51 particles with the Gaussian core exp(−4r²) in a periodic 2D cell

51 identical classical particles lie in a periodic cell of area 51, which is a square. They and their images interact by v(r) = exp(−4r²). Enclose e₀, the least value of the energy per particle e.

Bounds, including those on the frustration, are rounded outwards (lower ones down, upper ones up). Gaps come from the printed bounds.

The edges are 7.141, 7.141, and the wave exp(2πik·x) with indices (n₁ n₂) has k² = q/51, where q = n₁² + n₂². Take Ewald's split v = s + w with s = v and w = 0, as this Gaussian is narrow, and let a hat denote the Fourier transform. Then e = b + ½ Σ s(r) + ½ Σ m ŵ(k). The first sum is over a particle's partners and images, averaged over particles, and the second over k ≠ 0, with m = |Σ exp(2πik·x)|²/2601. The constant is b = [ŵ(0) − w(0)]/2 = 0. Both sums are nonnegative, so e₀ ≥ 0.

A Bravais lattice fits if its reciprocal basis has integer indices with determinant ±51. The best found are:
basis | q | first three r (partners) | ½ Σ s | e, at most
(1 7) (7 −2) | 50, 53 | 0.99 (2), 1.019 (2), 1.321 (2) | 0.0365002 | 0.03651
(6 −3) (1 8) | 45, 65 | 0.939 (2), 1.129 (2), 1.205 (2) | 0.03846 | 0.03846
(6 3) (5 −6) | 45, 61 | 0.939 (2), 1.094 (2), 1.268 (2) | 0.039331 | 0.03934
(3 −6) (7 3) | 45, 58 | 0.939 (2), 1.066 (2), 1.379 (2) | 0.0406 | 0.0406
The best of 304 numerical descents is lower by 0.00459. A particle's nearest partners average 0.078 at 0.98, 5.29 at 0.99–1.14, 0.16 at 1.16–1.17, 0.16 at 1.19–1.20, 0.16 at 1.26–1.27 and 0.078 at 1.28, and its verified energy gives e₀ ≤ 0.03192.

Following Delsarte and Yudin, move a function g(x) = Σ g_k cos(2πk·x)/51 from the first sum to the second. Both stay nonnegative if g lies below s summed over images and g_k ≥ −ŵ(k), and the bound rises by [g₀ − g(0)]/2. Linear programs find g, and Taylor bounds on boxes prove the inequality. Gaps are relative to the 0.0319 between b and the upper bound. The relaxed (dual) optimum can give an unused wave an impossible m ≤ −0.002, and the first with k² < 5.5 is named.
q up to | waves | lower bound | gap | violated | seconds
17 | 56 | 0.0041 | 87% | m(3 3) = −0.83 | 0.2
34 | 108 | 0.02425 | 24% | m(6 1) = −0.21 | 0.4
53 | 176 | 0.02891 | 9.4% | m(6 6) = −0.0022 | 0.5
113 | 356 | 0.02950 | 7.6% | m(10 4) = −0.13 | 0.9
170 | 544 | 0.02995 | 6.2% | m(12 6) = −0.035 | 1.6
257 | 804 | 0.02997 | 6.1% | m(16 2) = −0.037 | 1.3
So 0.02997 ≤ e₀ ≤ 0.03192.

Some waves of the best certificate, with m averaged over those related by symmetry (uncertified; 0 means zero within the solvers' tolerance):
indices | number | q | k | g_k | m, relaxed | m, trial
(1 0) | 4 | 1 | 0.140 | 0.248 | 0 | 0.00017
(1 1) | 4 | 2 | 0.198 | 0.231 | 0 | 0.0001
(2 0) | 4 | 4 | 0.280 | 0.201 | 0 | 4×10⁻⁵
(6 2) | 8 | 40 | 0.886 | 0.00490 | 0 | 0.00043
(5 4) | 8 | 41 | 0.897 | 0.00390 | 0 | 0.0050
(6 3) | 8 | 45 | 0.939 | 0.0017 | 0 | 0.0027
(7 0) | 4 | 49 | 0.980 | 6.9×10⁻⁵ | 0 | 0.055
(5 5) | 4 | 50 | 0.990 | 0.00025 | 0 | 0.061
(7 1) | 8 | 50 | 0.990 | 0 | 0.0068 | 0.023
(6 4) | 8 | 52 | 1.010 | 0 | 0.0086 | 0.024
(7 2) | 8 | 53 | 1.019 | 0 | 0.12 | 0.0089
(7 3) | 8 | 58 | 1.066 | 0 | 0.25 | 0.25
(6 5) | 8 | 61 | 1.094 | 0 | 0.21 | 0.14
(8 0) | 4 | 64 | 1.120 | 0 | 0.19 | 0.0028
(7 4) | 8 | 65 | 1.129 | 0.00028 | 0 | 0.033
(8 1) | 8 | 65 | 1.129 | 0 | 0.075 | 0.15
(8 2) | 8 | 68 | 1.155 | 0.00031 | 0 | 0.030
(6 6) | 4 | 72 | 1.188 | 0.00072 | 0 | 0.0021
(8 3) | 8 | 73 | 1.196 | 0.00088 | 0 | 0.0080
(7 5) | 8 | 74 | 1.205 | 0.00093 | 0 | 0.0003
Over all waves, and from unrounded values, the trial's ½ Σ (ŵ + g_k) m is 48% of the gap, with 4% from (1 0), and its pairs' s − g is the rest.

The infinite triangular crystal has e = 0.02960. This cell provably frustrates it, by between 0.00037 and 0.0024 per particle.